Weighted Anderson clusters for the spin-½ Heisenberg diamond chain

Each cell n ∈ ℤ has spins aₙ, bₙ and cₙ of length ½ (ħ = 1), and

H = Σₙ [aₙ·bₙ + aₙ·cₙ + bₙ·aₙ₊₁ + cₙ·aₙ₊₁ + 0.5 bₙ·cₙ].

Bound the ground-state energy per cell, e, by sharing each coupling among its copies in a finite cluster, equally and then optimally.

Gaps come from the printed, rounded bounds.

If the translates of K add up to H, then e is at least K's lowest level. All bounds are verified and rounded outwards. On the consecutive sites a₁, b₁, c₁, a₂ (written a₁…a₂), equal shares give

K = a₁·b₁ + a₁·c₁ + b₁·a₂ + c₁·a₂ + (1/2) b₁·c₁.

For total spin 0, with a₁ + b₁ of length 0 or 1, the matrix is [[−3/2, −3√3/8], [−3√3/8, −3/4]]. The sectors of K begin at −1.875 for total spin 0 (2 multiplets), −0.875 for 1 (3) and 1.125 for 2 (1). So e ≥ −1.875.

On b₁…b₃, equal shares give

K = (1/2) (a₂·b₂ + a₃·b₃ + b₁·a₂ + b₂·a₃ + c₁·a₂ + c₂·a₃) + a₂·c₂ + (1/4) (b₁·c₁ + b₂·c₂).

The sectors of K begin at −1.526 for total spin ½ (14 multiplets), −1.451 for 3/2 (14), −0.583 for 5/2 (6) and 1.125 for 7/2 (1). So e ≥ −1.526.

The lowest multiplet has ⟨a₂·b₂⟩ = −0.27 and ⟨a₃·b₃⟩ = −0.44; ⟨b₁·a₂⟩ = 0.00 and ⟨b₂·a₃⟩ = −0.49; ⟨c₁·a₂⟩ = 0.00 and ⟨c₂·a₃⟩ = −0.25; ⟨b₁·c₁⟩ = −0.75 and ⟨b₂·c₂⟩ = 0.19. To first order, moving part of a positive coupling to a copy with a higher mean raises the level, though the joint optimum need not follow this for every copy. Optimizing and rounding gives

K = 0.95 a₂·b₂ + 0.05 a₃·b₃ + a₂·c₂ + 0.93 b₁·a₂ + 0.07 b₂·a₃ + 0.92 c₁·a₂ + 0.08 c₂·a₃ + 0.44 b₁·c₁ + 0.06 b₂·c₂.

The sectors of K begin at −1.371 for total spin ½, −1.3724 for 3/2, −1.255 for 5/2 and 1.125 for 7/2. So e ≥ −1.373.

Matrix-product states of bond dimension χ give e ≤ −1.224 (χ = 2), −1.3287 (χ = 4) and −1.3290 (χ = 8 to 48). For 14 of the 29 clusters tried, picked by their results, the table has the lower bound with equal shares, that level's total spin, and the bound with optimized shares. A gap is the distance to −1.3290 as a fraction of |e| ≈ 1.3290.

cluster | spins | states | equal shares | total spin | gap | optimized | gap | time
a₁…a₂ | 4 | 16 | −1.875 | 0 | 41% | −1.875 | 41% | 0.01 s
b₁…c₂ | 5 | 32 | −1.375 | 3/2 | 3.5% | −1.375 | 3.5% | 0.01 s
a₁…c₂ | 6 | 64 | −1.625 | 0 | 22% | −1.375 | 3.5% | 0.03 s
b₁…b₃ | 7 | 128 | −1.526 | ½ | 15% | −1.373 | 3.3% | 0.04 s
b₁…c₃ | 8 | 256 | −1.354 | 2 | 1.9% | −1.352 | 1.7% | 0.09 s
a₁…c₃ | 9 | 512 | −1.465 | ½ | 10% | −1.351 | 1.7% | 0.1 s
b₁…b₄ | 10 | 1024 | −1.417 | 1 | 6.6% | −1.350 | 1.6% | 0.4 s
a₁…b₄ | 11 | 2048 | −1.446 | 3/2 | 8.8% | −1.349 | 1.5% | 0.9 s
b₁…c₄ | 11 | 2048 | −1.346 | 5/2 | 1.3% | −1.342 | 0.98% | 0.5 s
c₁…a₅ | 11 | 2048 | −1.446 | 3/2 | 8.8% | −1.349 | 1.5% | 1 s
a₁…c₄ | 12 | 4096 | −1.416 | 1 | 6.5% | −1.342 | 0.98% | 5 s
b₁…a₅ | 12 | 4096 | −1.416 | 1 | 6.5% | −1.342 | 0.98% | 4 s
b₁…b₅ | 13 | 8192 | −1.383 | 3/2 | 4.1% | −1.341 (unconverged) | 0.90% | 9 s
b₁…c₅ | 14 | 16384 | −1.342 | 3 | 0.98% | −1.3386 (unconverged) | 0.72% | 14 s

So −1.3386 ≤ e ≤ −1.3290. The lower bound comes from the row b₁…c₅, by a separate certificate that is not printed. The cluster c₁…a₅, which cuts a₁·c₁, b₁·a₂, b₁·c₁ on the left and a₅·b₅, a₅·c₅ on the right, leaves an optimized gap of 0.0200, which is 1.5 times the 0.0130 of b₁…c₄, which cuts a₁·b₁, a₁·c₁ on the left and b₄·a₅, c₄·a₅ on the right. On b₁…c₄ optimizing gains 0.004. With the rest kept equal, reweighting aₙ·bₙ, aₙ·cₙ, bₙ·aₙ₊₁ and cₙ·aₙ₊₁ alone recovers 94% of the unrounded gain; bₙ·cₙ alone, under 0.1% (separate gains need not add up).

On b₁…a₅, the rounded shares below, listed from left to right, prove e ≥ −1.342. At the optimum, some state of the lowest level gives all copies of a term one mean. The means are uncertified.

term | copies' means at equal shares | new shares | common mean at the optimum | trial state
aₙ·bₙ | −0.49, −0.41, −0.41 | 0.26, 0.5, 0.24 | −0.368 | −0.364
aₙ·cₙ | −0.49, −0.41, −0.41 | 0.26, 0.5, 0.24 | −0.368 | −0.364
bₙ·aₙ₊₁ | 0.00, −0.30, −0.29, −0.49 | 0.22, 0.49, 0.28, 0.01 | −0.365 | −0.364
cₙ·aₙ₊₁ | 0.00, −0.30, −0.29, −0.49 | 0.22, 0.49, 0.28, 0.01 | −0.365 | −0.364
bₙ·cₙ | −0.75, 0.25, 0.25, 0.25 | 0.1, 0.24, 0.34, −0.18 | 0.250 | 0.250

Periodic rings have the uncertified energies per cell −1.3375 for 3 cells (inside [−1.3386, −1.3290]), −1.3311 for 4 (inside) and −1.3296 for 5 (inside).

With coupling J on bₙ·cₙ, the cluster b₁…b₃ has these rounded best shares. The upper bounds use χ ≤ 16.

J | equal-share bound | shares of aₙ·bₙ | bₙ·aₙ₊₁ | cₙ·aₙ₊₁ | bₙ·cₙ | e ≥ | e ≤
0.25 | −1.511 | 1, 0 | 1, 0 | 1, 0 | 0.5, −0.25 | −1.4375 | −1.391
0.75 | −1.597 | 1, 0 | 1, 0 | 1, 0 | 0.5, 0.25 | −1.3125 | −1.266
1 | −1.671 | 1, 0 | 1, 0 | 1, 0 | 0.5, 0.5 | −1.25 | −1.249999
1.5 | −1.837 | 1, 0 | 0.75, 0.25 | 0.75, 0.25 | 0.5, 1 | −1.375 | −1.374999